Quantum Max Cut on a graph with 6 vertices and 12 edges, with weights

On 6 qubits, hᵢⱼ = (1 − SWAPᵢⱼ)/2 projects on a singlet. Bound the top eigenvalue λ of Σ w hᵢⱼ over the 12 edges:
w = 3 on 1–3, 2–4, 5–6
w = 2 on 1–6, 2–6, 3–4, 3–5, 3–6
w = 1 on 1–2, 2–3, 4–5, 4–6

Bounds are rounded outwards (lower ones down, upper ones up). Percentages come from the printed bounds, and the share of λ that the matching achieves is rounded down.

Any state's score bounds λ from below. A maximum cut, {1,4,6} | {2,3,5}, misses 1–6, 2–3, 3–5, 4–6, and scores 17/2 as a product state. Singlets on the matching 1–3, 2–4, 5–6 leave 1/4 on the other edges, and score 9 + 14/4 = 12.5.

From above, a star of d edges has Σh ≤ (d+1)/2, so the positive parts of 2⟨h⟩ − 1 form a fractional matching. Its dual, yᵢ + yⱼ ≥ w with y = 3 on {4}, 2 on {1,6} and 1 on {3,5} (0 elsewhere), gives λ ≤ (23 + 9)/2 = 16.

Squares of Hermitian operators are nonnegative, and expand by h² = h and {hᵢⱼ, hᵢₖ} = (hᵢⱼ + hᵢₖ − hⱼₖ)/2. Images are under (1 5)(2 4)(3 6).
  (9 − 3(h₁₂ + h₁₆) − 7h₁₃)² = 81 − 30(h₁₂ + h₁₆) − 56h₁₃ − 10.5(h₂₃ + h₃₆) − 4.5h₂₆, weight 5, 2 images
  (6 − h₁₂ − 5h₂₄ − 3h₂₆)² = 36 − 7h₁₂ − 25h₂₄ − 18h₂₆ − 2.5h₁₄ − 1.5h₁₆ − 7.5h₄₆, weight 10, 2 images
  (9 − 7h₁₃ − 3(h₃₄ + h₃₅) − h₃₆)² = 81 − 52.5h₁₃ − 28.5(h₃₄ + h₃₅) − 10.5(h₃₆ + h₁₄ + h₁₅) − 3.5h₁₆ − 4.5h₄₅ − 1.5(h₄₆ + h₅₆), weight 6, 2 images
  (3 − 2(h₁₃ + h₁₆ + h₃₆))² = 9 − 6(h₁₃ + h₁₆ + h₃₆), weight 23, 2 images
  (3 − 2(h₂₃ + h₂₄ + h₃₄))² = 9 − 6(h₂₃ + h₂₄ + h₃₄), weight 20, 2 images
The weighted sum is ≥ 0, with constant 2×5×81 + 2×10×36 + 2×6×81 + 2×23×9 + 2×20×9 = 3276. Dropping non-edges, each coefficient of −h should reach 247w:
  1–2, 4–5: 5×30 + 10×7 + 6×4.5 = 247
  1–3, 5–6: 5×56 + 6×52.5 + 6×1.5 + 23×6 = 742
  1–6, 3–5: 5×30 + 10×1.5 + 6×3.5 + 6×28.5 + 23×6 = 495
  2–3, 4–6: 5×10.5 + 10×7.5 + 6×1.5 + 20×6 = 256.5
  2–4: 2×10×25 + 2×20×6 = 740, short by 1
  2–6, 3–4: 5×4.5 + 10×18 + 6×28.5 + 20×6 = 493.5, short by 0.5 each
  3–6: 2×5×10.5 + 2×6×10.5 + 2×23×6 = 507
Since h ≤ 1, λ ≤ (3276 + 2)/247 < 13.2713.

Diagonalization certifies 12.94599 ≤ λ ≤ 12.94600. Measured from the lower end, the stars are 24% off and these squares 2.5%. At level k of a hierarchy, a semidefinite program finds the best sum of squares of degree-k polynomials in Paulis or swaps:
  Pauli level 1 (9 moments): λ ≤ 15.1813, 17% off
  swap level 1 (36 moments): λ ≤ 12.94606, <0.001% off
  Pauli level 2 (36 moments): λ ≤ 12.94600, <0.001% off
  swap level 2 (47 moments, 0.1 s): λ ≤ 12.94600, <0.001% off

Total spin 3 scores 0. For each lower total spin S, the top eigenvalue, and its bound from swap level 1 with ⟨hS²⟩ = S(S+1)⟨h⟩ imposed:
  S = 2, irrep [5,1], dimension 6 − 1 = 5: x/2 ≈ 6.337, where x³ − 28x² + 249x − 694 = 0; bound 6.337
  S = 1, irrep [4,2], dimension 15 − 6 = 9: 10.722; bound 10.779
  S = 0, irrep [3,3], dimension 20 − 15 = 5: x/2 ≈ 12.946, where x³ − 60x² + 1168x − 7376 = 0; bound 12.946
Only S = 0 has a bound reaching λ.

By the printed squares alone, the matching achieves 12.5/13.2713 ≥ 94.1% of λ.